Ground-state conditions on ⟨X⟩ for the transverse-field Ising ferromagnet on the simplex-decorated NbO net, J = (−1, −1, −1), h = 1.2

Spins 1/2 with Pauli matrices X, Y, Z sit on the infinite NbO net with every site replaced by a fully connected group of sites, one for each of its bonds. Its 3D cell has twelve sites (A1 to A12), and A7(−1,−1,0) is A7 shifted by (−1,−1,0) cells. Each cell's 24 bonds form three symmetry classes:
class 1, J₁ = −1: A1–A3, A1–A4, A2–A3, A2–A4, A5–A6, A5–A8, A6–A7, A7–A8, A9–A10, A9–A12, A10–A11, A11–A12 (making squares)
class 2, J₂ = −1: A1–A2, A3–A4, A5–A7, A6–A8, A9–A11, A10–A12 (making dimers)
class 3, J₃ = −1: A1–A7(−1,−1,0), A2–A5, A3–A9, A4–A11(−1,0,−1), A6–A10(0,1,0), A8–A12(0,0,−1) (making dimers)
H = Σ J ZᵢZⱼ − h Σ Xᵢ counts each bond once, with h = 1.2. Bound x, the mean of ⟨X⟩ over the sites, from both sides, for every periodic state that has the least energy per site, e.

Bounds and ranges are rounded outwards (lower ends down, upper ends up). Widths and percentages come from the printed numbers.

Let z₁, z₂, z₃ be the means of ⟨ZZ⟩ over each class and x that of ⟨X⟩ over the sites. Then e = −z₁ − 0.5 z₂ − 0.5 z₃ − 1.2 x. A ground state is stationary, ⟨[H, O]⟩ = 0 for any local O. It is also stable, ⟨P†[H, P]⟩ ≥ 0, as no local operator P can lower its energy (Bratteli–Kishimoto–Robinson). Both conditions are linear in the state, so they survive averaging over symmetries.

Call A1 site 0 and its neighbours A3, A4, A2, A7(−1,−1,0) sites 1 to 4. Then
  [H, Z₀]/2i = 1.2 Y₀
  [H, Y₀]/2i = −1.2 Z₀ + X₀Z₁ + X₀Z₂ + X₀Z₃ + X₀Z₄
For P = aZ₀ + ibY₀, stability reads a²(1.2 x) + 2ab(1.2) + b²(1.2 x + 2z₁ + z₂ + z₃) ≥ 0 for all real a and b. So x > 0 and, since |⟨ZZ⟩| ≤ 1, the determinant gives 1.2 x² + 4x ≥ 1.2. That alone proves x ≥ 0.276.
Stationarity of Y₀Z₁, with equivalent strings merged, is
  x + 1.2 ⟨Y₀Y₁⟩ − 1.2 z₁ + ⟨X₀Z₁Z₂⟩ + ⟨X₀Z₁Z₃⟩ + ⟨X₀Z₁Z₄⟩ = 0.

Any state bounds e from above. These repeat a unit along the given cell vectors, perhaps with commuting or disjoint gates on top, so that interval arithmetic can evaluate them on the infinite lattice.
optimized unit | repeated by | e ≤
twelve unentangled spins | (1,0,0) (0,1,0) (0,0,1) | −2.18 + 10⁻⁶
twelve spins with 24 commuting gates exp(−iθSᶻSᶻ), one a bond, in local axes | (1,0,0) (0,1,0) (0,0,1) | −2.1813
one 12-site cluster | (1,0,0) (0,1,0) (0,0,1) | −2.1812
two 12-site clusters joined by six 4-site gates | (1,1,0) (1,0,1) (0,1,1) | −2.1814

The matrix ⟨P†Q⟩ over any list of operators is positive semidefinite in every state. A ground state averaged over symmetries keeps its energy, so entries can be equated under translations and 48 point operations, and many vanish or coincide by spin symmetries and time reversal. Optimizing over the remaining entries, or moments, is a semidefinite program, whose dual certificate is verified in interval arithmetic. The list is centred on A1, with 1 included, and reach is the sum of an operator's sites' distances from the centre, in bonds. This positivity uses X, Y, Z to reach 3 (69); H's own bond strings to reach 4 (16); other Pauli strings on bonds to reach 3 (104); products of spins two steps apart to reach 2 (81). Stability uses X, Y, Z to reach 2 (33); bond strings to reach 2 (63). The equations come from those short products O of two listed operators whose commutator needs no new moment. Each row minimizes and maximizes x, and also e where no trial energy is assumed.
row | constraints | moments | equations | x | width, of the possible 2 | e | seconds for x
1 | positivity, and e at most the unentangled state's | 1206 | 0 | 0.271 to 0.346 | 3.8% | ≥ −2.1824 | 3
2 | positivity, and e at most the best trial state's | 1206 | 0 | 0.285 to 0.332 | 2.4% | ≥ −2.1824 | 4
3 | positivity and stationarity, with no trial state | 1206 | 81 | −0.848 to 0.661 | 75% | −2.1822 to 1.4889 | 2
4 | row 3, and stability for P on one site | 1206 | 81 | 0.299 to 0.661 | 18% | −2.1822 to −1.3048 | 4
5 | row 3, and stability for sums of one-site operators | 1206 | 81 | 0.300 to 0.634 | 17% | −2.1822 to −1.4064 | 3
6 | row 5, with bond strings in those sums | 1371 | 138 | 0.305 to 0.559 | 13% | −2.1821 to −1.7038 | 9
7 | row 6 without stationarity | 1371 | 0 | 0.304 to 0.579 | 14% | −2.1824 to −1.6542 | 6
8 | row 6, and e at most the best trial state's | 1371 | 138 | 0.305 to 0.312 | 0.35% | ≥ −2.1821 | 8
9 | row 8 with longer lists | 3582 | 279 | 0.305 to 0.309 | 0.20% | ≥ −2.1818 | 87

Row 9 takes X, Y, Z to reach 4 (123); H's own bond strings to reach 6 (37); three-spin products to reach 2 (162) for positivity and X, Y, Z to reach 3 (69) for stability. The trial energy alone (row 2) leaves a window of 0.047, stability and stationarity alone (row 6) leave 0.254, and together (row 8) they leave 0.007. With no wavefunction at all, the conditions prove e ≤ −1.7038, which is weaker than even the unentangled state.

The rows' certificates aren't printed. Row 9 gives the best lower bound on e, and a trial state the best upper one. So −2.1818 ≤ e ≤ −2.1814. Quantum Monte Carlo on 768 sites at temperature 1/10 gives an uncertified −2.1818 ± 0.0005.
The result is 0.305 ≤ x ≤ 0.309, from row 9. The unentangled state has 0.300, which is ruled out, and the best trial state has 0.305. Row 8 also bounds other symmetry-averaged means:
mean | proved range
z₁ | 0.904 to 0.908
z₂ | 0.904 to 0.908
z₃ | 0.902 to 0.908
ZZ on A1–A9 (2 steps apart) | 0.900 to 0.906
ZZ on A1–A5 (2 steps apart) | 0.900 to 0.906
ZZ on A1–A10(−1,0,0) (3 steps apart) | 0.896 to 0.907

At other fields, row 6 needs no trial state to give:
h | x | e | width of e's range, relative to its lower end
0.45 | 0.112 to 0.220 | −2.0254 to −1.1943 | 41%
0.7 | 0.175 to 0.340 | −2.0615 to −1.3596 | 34%
0.95 | 0.239 to 0.456 | −2.1136 to −1.5277 | 28%
1.45 | 0.371 to 0.645 | −2.2676 to −1.8907 | 17%
1.7 | 0.441 to 0.714 | −2.3711 to −2.0879 | 12%
2.2 | 0.590 to 0.811 | −2.6359 to −2.5058 | 4.9%